Magnetization steps of spins 1/2 on a polyhedron of 7 triangles and 3 pentagons

All 10 sites have spin s = 1/2. H = Σ J Sᵢ·Sⱼ over 18 bonds:
J = 1 on the path 1–2–…–10, 1–9, 1–10, 2–5, 3–5, 3–7, 3–8, 4–7, 5–7, 6–10
Bound the lowest energy E(S) of each total spin. With M the total Sᶻ, which M are provably the ground state's in H − hM?

Bounds on E(S) are rounded outwards (lower ones down, upper ones up), and the largest ε is rounded up. Gaps, steps and percentages come from the printed numbers.

The polarized state has E(5) = 18×0.25 = 4.5. A magnon Σ uᵢS⁻ᵢ lowers this by ε if εuᵢ = Σⱼ J sⱼ(uᵢ − uⱼ). Here Σⱼ J sⱼ is 1.5 on {1,2,4,6,8,9,10} and 2.5 on {3,5,7}, which leads to ε(ε³ − 5ε² + 7ε − 5/2)(ε³ − (13/2)ε² + 13ε − 31/4)² = 0. The largest ε is the top root of ε³ − (13/2)ε² + 13ε − 31/4, just under 3.1715 (2-fold). Magnons are bosons whose hard cores and SᶻSᶻ repulsion (J > 0) only raise the energy, so E(5 − k) ≥ 4.5 − 3.1715k, and ε is the saturation field.

For S = 2, split H − (11/7)M into solvable pieces, whose minima add up to a lower bound. S(A) sums the spins on the sites A, and a ⊗ b → c gives the sizes of two spins and of their sum. M′ is a piece's own M:
  S₁·S₂ − M′ is least at 1/2 ⊗ 1/2 → 0: −3/4 − 1×0 = −3/4; likewise S₆·S₁₀ and S₈·S₉
  (1/7) S₃·S₄ − (1/7)M′ is least at 1/2 ⊗ 1/2 → 0: (1/7)×(−3/4) − (1/7)×0 = −3/28; likewise S₄·S₅ and S₄·S₇
  (1/2) S(1,9,10)² − (4/7)M′ is least at spin 1/2: (1/2)×(3/4) − (4/7)×(1/2) = 5/56
  (5/14) S(2,3,5)² − (2/7)M′ is least at spin 1/2: (5/14)×(3/4) − (2/7)×(1/2) = 1/8; likewise S(3,7,8)² and S(5,6,7)²
  (1/7) S(3,4,5,7)² − (2/7)M′ is least at spin 0: (1/7)×0 − (2/7)×0 = 0
  (2/7) S(2,4)·S(3,5) − (2/7)M′ is least at 1 ⊗ 1 → 0: (2/7)×(−2) − (2/7)×0 = −4/7; likewise S(3,7)·S(4,8) and S(4,6)·S(5,7)
Bonds in several pieces get their full J: 5/7 + 2/7 = 1 on 2–3, 3–5; 3×2/7 + 1/7 = 1 on 3–4 (and bonds equivalent by symmetry). The pieces' fields total 1 + 4/7 = 11/7 on 1, 9, 10; 1 + 2×2/7 = 11/7 on 2, 6, 8; 5×2/7 + 1/7 = 11/7 on 3, 5, 7; 4×2/7 + 3×1/7 = 11/7 on 4. Subtract the squares' s(s+1) terms, 111/28. The sum is −3×3/4 − 3×3/28 + 5/56 + 3×1/8 − 3×4/7 − 111/28 = −109/14, so at M = S, E(S) ≥ −109/14 + (11/7)S.

A moment bound minimizes ⟨H⟩ requiring only ⟨O†O⟩ ≥ 0 for spin polynomials O of a given degree (at degree 3, scalars and vectors on connected sites), and that S² acts as S(S+1) in the moments used. From degree 2 it also uses two facts about a sector's lowest state: ⟨[H, Sᵢ·Sⱼ×Sₖ]⟩ = 0, and ⟨[O, [H, O]]⟩ ≥ 0 for O = Σ c Sᵢ·Sⱼ. At S = 2 the sizes are 12 (<0.1 s), 132 (<0.1 s) and 515 (0.3 s) moments. Certified bounds on E(S), with the pieces retuned for each S:
S | multiplets | magnons ≥ | pieces ≥ | degree 1 ≥ | degree 2 ≥ | degree 3 ≥ | trial ≤
4 | 9 | 1.328 | 0.946 | −2.506 | 1.316 | 1.328 | 1.329
3 | 35 | −1.843 | −2.219 | −4.663 | −1.200 | −1.079 | −1.050
2 | 75 | −5.015 | −4.643 | −6.207 | −3.178 | −3.094 | −3.051
1 | 90 | −8.186 | −5.667 | −7.125 | −4.308 | −4.182 | −4.031
0 | 42 | −11.358 | −6.000 | −7.269 | −4.777 | −4.669 | −4.654

Relative to the spectrum's width, about 4.5 + 4.654 = 9.154, the worst gaps to the trial energies are 73% for magnons (at S = 0), 18% for pieces (at S = 1), 42% for degree 1 (at S = 4), 3.0% for degree 2 (at S = 1) and 1.6% for degree 3 (at S = 1).

M = S is lowest wherever its trial energy − hS is below the lower bound − hS′ of every other spin S′. That proves these steps below saturation:
  M = 0 between h = 0 and −4.182 + 4.654 = 0.472
  M = 1 between h = −4.031 + 4.669 = 0.638 and −3.094 + 4.031 = 0.937
  M = 2 between h = −3.051 + 4.182 = 1.131 and −1.079 + 3.051 = 1.972
  M = 3 between h = −1.05 + 3.094 = 2.044 and 1.328 + 1.05 = 2.378
  M = 4 between h = 1.329 + 1.079 = 2.408 and 4.5 − 1.329 = 3.171
The widest of these, at 2/5 of the full M, spans 27% of the saturation field.